Weighted clusters for a compass-type model on the bilayer triangular lattice, K = (1, 0.5)

Spins 1/2 with Pauli matrices σ = (X, Y, Z) sit on the infinite bilayer triangular lattice. Its 2D cell has two sites (A1, A2), and A1(1,0) is A1 shifted by (1,0) cells. Each cell's seven bonds form two symmetry classes:
class 1, K₁ = 1: x-bonds A1–A1(1,0), A1–A1(0,1), A1–A1(1,−1); y-bonds A2–A2(1,0), A2–A2(0,1), A2–A2(1,−1) (in a layer, making separate nets)
class 2, K₂ = 0.5: z-bond A1–A2 (rungs, making dimers)
H = Σ K σᵞᵢσᵞⱼ counts each bond once. Here γ is the bond's own axis. Bound the ground-state energy per site, e.

Bounds are rounded outwards (lower ones down, upper ones up), and a tiny safety margin can shift even round values. Gaps and percentages come from the printed numbers.

Let k₁, k₂ be the means of ⟨σᵞσᵞ⟩ over each class. Then e = 3k₁ + 0.25 k₂. A symmetry that permutes the bonds' axes permutes X, Y and Z with them, by a rotation that includes time reversal if the permutation is odd. A site's half of its bonds splits by axis into anticommuting sums, with norms (3, 0.25) at A1. Their squares add, so e ≥ −√(3² + 0.25²) ≥ −3.0104.

Any state bounds e from above. These repeat a unit along the given cell vectors, perhaps with commuting or disjoint gates on top, so that interval arithmetic can evaluate them on the infinite lattice.
optimized unit | repeated by | e ≤
six unentangled spins | (1,1) (1,−2) | −1.0833
six spins with 21 commuting gates exp(−iθSᶻSᶻ), one a bond, in local axes | (1,1) (1,−2) | −1.0902
one 12-site cluster | (3,−3) (1,1) | −1.0893
one 12-site cluster joined by two 4-site and two 2-site gates | (3,−3) (1,1) | −1.0900

For Anderson's cluster bound, spread one cell's total couplings, 6 for k₁ and 0.5 for k₂, over the matching terms in a cluster, to make an operator W. Averaged over its symmetry copies, ⟨W⟩ = 2e in the ground state, so e ≥ λ/2 for its lowest eigenvalue λ. The weights can be tuned, and other terms added with weights that cancel over equivalent places, since neither changes that average. These are six of 42 clusters tried with tuned weights, each the best trade-off of bound and simplicity in its size range, except III, picked as a weaker contrast:
I, a class-1 triangle with one of its twelve neighbours: A1, A1(1,0), A1(0,1), A2(1,0)
II, a class-2 bond with five of its twelve neighbours: A1, A2, A1(−1,0), A1(0,−1), A1(−1,1), A2(0,−1), A2(−1,1)
III, A1 with its seven neighbours: A1, A2, A1(1,0), A1(−1,0), A1(0,1), A1(0,−1), A1(1,−1), A1(−1,1)
IV, a class-1 triangle with six of its twelve neighbours: A1, A1(1,0), A1(0,1), A1(1,1), A1(1,−1), A1(−1,1), A2, A2(1,0), A2(0,1)
V, a class-1 triangle with eight of its twelve neighbours: A1, A1(1,0), A1(0,1), A1(−1,1), A2(1,0), A2, A2(0,1), A1(1,1), A1(1,−1), A1(2,0), A1(2,−1)
VI, a class-2 bond with its twelve neighbours: A1, A2, A1(1,0), A1(−1,0), A1(0,1), A1(0,−1), A2(1,0), A2(−1,0), A2(0,1), A2(0,−1), A1(1,−1), A1(−1,1), A2(1,−1), A2(−1,1)

The table has certified lower bounds on e, with the number of free weights in brackets. The gap is from a row's best bound to the best trial state's energy, relative to that energy's magnitude, 1.0902.
cluster | sites | bonds by class | equal weights | tuned weights | added pair terms | added four-site terms | gap | seconds
I | 4 | 3+1 | −1.2501 | −1.1717 (1) | −1.1717 (5) | none free | 7.5% | 0.1
II | 7 | 7+3 | −2.1510 | −1.1512 (4) | −1.1512 (27) | not run | 5.6% | 0.2
III | 8 | 12+1 | −1.7501 | −1.1717 (1) | −1.1717 (5) | −1.1717 (8) | 7.5% | 0.7
IV | 9 | 12+3 | −1.1281 | −1.1258 (2) | −1.1258 (12) | −1.1257 (131) | 3.3% | 5
V | 11 | 17+3 | −1.3643 | −1.1258 (10) | −1.1162 (73) | not run | 2.4% | 18
VI | 14 | 24+7 | −1.5457 | −1.1225 (2) | −1.1225 (8) | not run | 3.0% | 16
On V, tuned weights close 87% of the gap from −1.3643 and added pair terms 3.5%. The 7 sites of II beat the 8 of III by 0.0205.

Number the sites of IV from 1 to 9. Each row's terms share its weight evenly.
for | terms | equal weight | mean in a ground state of that W | tuned weight
k₁ | 1–2, 1–3, 2–3 | 1.5 | 0.309 | 1.6
k₁ | 1–5, 1–6, 2–4, 2–5, 3–4, 3–6 | 3 | −0.651 | 2.9
k₁ | 7–8, 7–9, 8–9 | 1.5 | −0.327 | 1.5
k₂ | 1–7, 2–8, 3–9 | 0.5 | −0.552 | 0.5
Equal weights let k₁ be −0.651 on 1–5 but 0.309 on the equivalent 1–2. Tuning gives these two terms the weights 0.48 and 0.53, and both means become −0.331 in a mixture of the tuned W's lowest states. With these rounded weights, interval Cholesky factorization proves W ≥ −2.2516, so e ≥ −1.1258.

The best lower bound is the table's entry for V with added pair terms, whose certificate isn't printed. So −1.1162 ≤ e ≤ −1.0902, which is 0.0069 to 0.0329 below the unentangled state's −1.0833. Diagonalizing 16 sites with periods (3,−2) (1,2) gives an uncertified −1.0164, which the upper bound rules out for the infinite lattice.
uncertified mean | optimum of cluster V | best trial state | difference × coefficient in e
k₁ | −0.3304 | −0.3310 | −0.0018
k₂ | −0.5000 | −0.3889 | 0.0278
The last column adds up to 0.0260, which is cluster V's gap.

Retuning cluster IV, without added terms, at other values of K₂ gives these bounds, beside its uncertified means:
K₂ | e ≥ | k₁ | k₂
−0.1 | −1.0239 | −0.33 | 0.48
0.1 | −1.0239 | −0.33 | −0.48
0.3 | −1.0736 | −0.33 | −0.51
0.7 | −1.1804 | −0.33 | −0.56
0.9 | −1.2375 | −0.33 | −0.58
1.3 | −1.3588 | −0.32 | −0.63
Used as a trial state at another K₂, the original ground state has energy e + (0.5 k₂)(K₂ − 0.5), which can't be below that row's bound. Since e ≤ −1.0902, K₂ = 1.3 gives k₂ ≥ (−1.3588 + 1.0902)/0.4 ≥ −0.672 and K₂ = 0.1 gives k₂ ≤ (−1.0239 + 1.0902)/(−0.2) ≤ −0.331.